A moment bootstrap for the Hubbard model on the chain at n = 1

Spin-½ electrons move on an infinite one-dimensional lattice. The bonds are j–(j+1). Each site has two bonds.

  H = −Σ_bonds t T_ij + Σ_sites (U/2) q_i²,

with T_ij = Σ_σ (c†_iσ c_jσ + h.c.) and q_i = n_i − 1. Here t = 1 and U = 2. There is n = 1 electron per site, and e is the ground-state energy per site. Which families of operators raise the lower bound on e most?

Bounds on e are rounded outwards (lower ones down, upper ones up). Gaps and percentages come from the rounded bounds.

For any operators O_a, the matrix ⟨O_a† O_b⟩ is positive semidefinite. The expectation values (moments) of a ground state averaged over the symmetries of H, particle–hole included, obey this. So the least energy of all symmetric moments that do, and that have the given density, is a lower bound, which a sum of squares certifies. The equation of motion
  [c_1↑, H] = −[c_0↑ + c_2↑] + 2(n_1↓ − ½) c_1↑
suggests which O to try.

Positive density matrices on single bonds, kept throughout, give e ≥ −1.56156. At that optimum the amplitudes g = ⟨c†_i↑ c_j↑⟩ around a site have Σg² = 2 × 0.4851² ≈ 0.471, above Pauli's limit ⟨n↑⟩(1 − ⟨n↑⟩) = 0.500 × 0.500 ≈ 0.250. Operators are taken from windows: those of radius 0 to 10, counted in bonds, around the sites 0 1 2 3 4 5 6 7 hold 8, 10, 12, 14, …, 26 and 28 sites. Taking as O every c_i and c†_i in the largest window gives −1.16096. That optimum has Σg² = 2 × 0.31898² ≈ 0.203. The site is empty, spin up, spin down or doubly occupied with probabilities 0.0575, 0.4425, 0.4425 and 0.0575, for which Cauchy–Schwarz allows 0.4425(√0.0575 + √0.0575)² ≈ 0.102, so no state has these moments. Adding b_iσ = (2n_i,−σ − 1)c_iσ gives −0.90285. With windows of radius 0, 1, 2, 3, 5, 8 and 10 this bound is −0.91422, −0.90771, −0.90507, −0.90391, −0.90311, −0.90288 and −0.90285.

Upper bounds come from trial states. Uncorrelated sites, filled at random so as to minimize just the on-site terms, have energy 0. A Hartree–Fock state in a doubled cell (local spins up to 0.17, hardly any net spin) gives e ≤ −0.78258. Matrix-product states of bond dimension 16, 40 and 100 give e ≤ −0.84036, −0.84386 and −0.84429. A gap is the distance from a lower bound to −0.84429, relative to the energy 0.84429 gained over the uncorrelated sites.

Each round now tries every remaining family and keeps the best. One-site operators fill the window of radius 7, and the others that of radius 6, which has 19 bonds. Here a pair i, j is a bond; a triple i, j, k is any three connected sites; l is two bonds from i; S is the spin. Adjoints and all spin components are included. The 4-site ρ is the density matrix of the sites 0 1 2 3. A ground state also has ⟨[H, O]⟩ = 0, which is tried for number-conserving O of low degree whose equation needs no new moments. Trials above a size limit were skipped. Each entry is the rise of the rounded lower bound, in percent of the distance 0.05856 from −0.90285 to the upper bound, and 0 stands for anything under 0.05.
family | new moments at first | round 1 | round 2 | round 3 | round 4
{n_i, n_i², S_i, c†_i c_j} | 150 | 0 | 0 | 1.1 | 2.7
{c_i c_i, c_i c_j} | 56 | 0 | 0 | 0 | 2.2
q_i c_j | 72 | 11.7 | 0.6 | 1.5 | not tried
S_i c_j | 98 | 46.9 | kept | kept | kept
c†_i c_j c_j | 72 | 6.6 | 0.4 | 0.9 | not tried
S_i S_j | 53 | 0 | 0 | 0 | 0
S_i b_j | 98 | 17.9 | 7.4 | 8.3 | not tried
q_i b_j | 72 | 8.7 | 0.4 | 0.8 | not tried
c†_i c_j c_k | 363 | 9.8 | 10.8 | 10.8 | kept
c_i c_l | 36 | 0 | 0 | 0 | 0
S_i c_l | 99 | 29.8 | 10.9 | kept | kept
4-site ρ | 252 | 40.5 | 4.4 | 4.2 | 5.1
⟨[H, O]⟩ = 0 | 0 | no equations | no equations | no equations | 0.6
Once c†_i c_j c_k is in, the gain from {c_i c_i, c_i c_j} grows from 0% to 2.2%. Once c†_i c_j c_k is in, the gain from {n_i, n_i², S_i, c†_i c_j} grows from 1.1% to 2.7%. Most of what 4-site ρ offered in round 1 is also supplied by S_i c_j.

In the ladder each row adds to those above it. The last columns are some uncertified means at one optimum. Sums and limits use their unrounded values.
added | moments | largest matrix | seconds for this solve alone | lower bound | gap | q_i² | T_ij | S_i·S_j | Σg² | its Cauchy–Schwarz limit
bonds only | 7 | 4 | <0.1 | −1.56156 | 85% | 0.379 | 1.940 | −0.466 | 0.471 | 0.235
c_i | 20 | 28 | <0.1 | −1.16096 | 38% | 0.115 | 1.276 | −0.664 | 0.203 | 0.102
b_i | 46 | 56 | <0.1 | −0.90285 | 6.9% | 0.282 | 1.184 | −0.411 | 0.175 | 0.202
S_i c_j | 144 | 94 | 0.2 | −0.87536 | 3.7% | 0.321 | 1.197 | −0.249 | 0.179 | 0.218
S_i c_l | 305 | 130 | 0.5 | −0.86897 | 2.9% | 0.323 | 1.192 | −0.253 | 0.178 | 0.219
c†_i c_j c_k | 949 | 238 | 7 | −0.86263 | 2.2% | 0.328 | 1.191 | −0.248 | 0.177 | 0.220
4-site ρ | 1161 | 238 | 10 | −0.85965 | 1.8% | 0.331 | 1.191 | −0.247 | 0.177 | 0.221
A spin with two neighbours has Σ_j S_i·S_j ≥ −1. In the row 'b_i', a site holds a spin with probability 0.718, which allows −0.718, yet the sum is −0.823. The later rows respect this to 0.01.

From the bound −0.85965 after round 4, leaving out c_i costs 0.03916; b_i costs 0.00698; c†_i c_j c_k costs 0.00688; S_i c_j costs 0.00581; 4-site ρ costs 0.00298; S_i c_l costs 0.00276.

The gap 0.01536 of the best bound splits among the terms of H by the difference of their uncertified means:
term | coefficient per site | mean in the bound | in the best trial state | part of the gap
q_i² | 1 | 0.33107 | 0.35072 | 0.0197
T_ij | −1 | 1.19071 | 1.19502 | −0.0043

Result: −0.85965 ≤ e ≤ −0.84429, a gap of 1.8%. The best mean-field energy found, −0.78258, is too high by 0.06171 to 0.07707.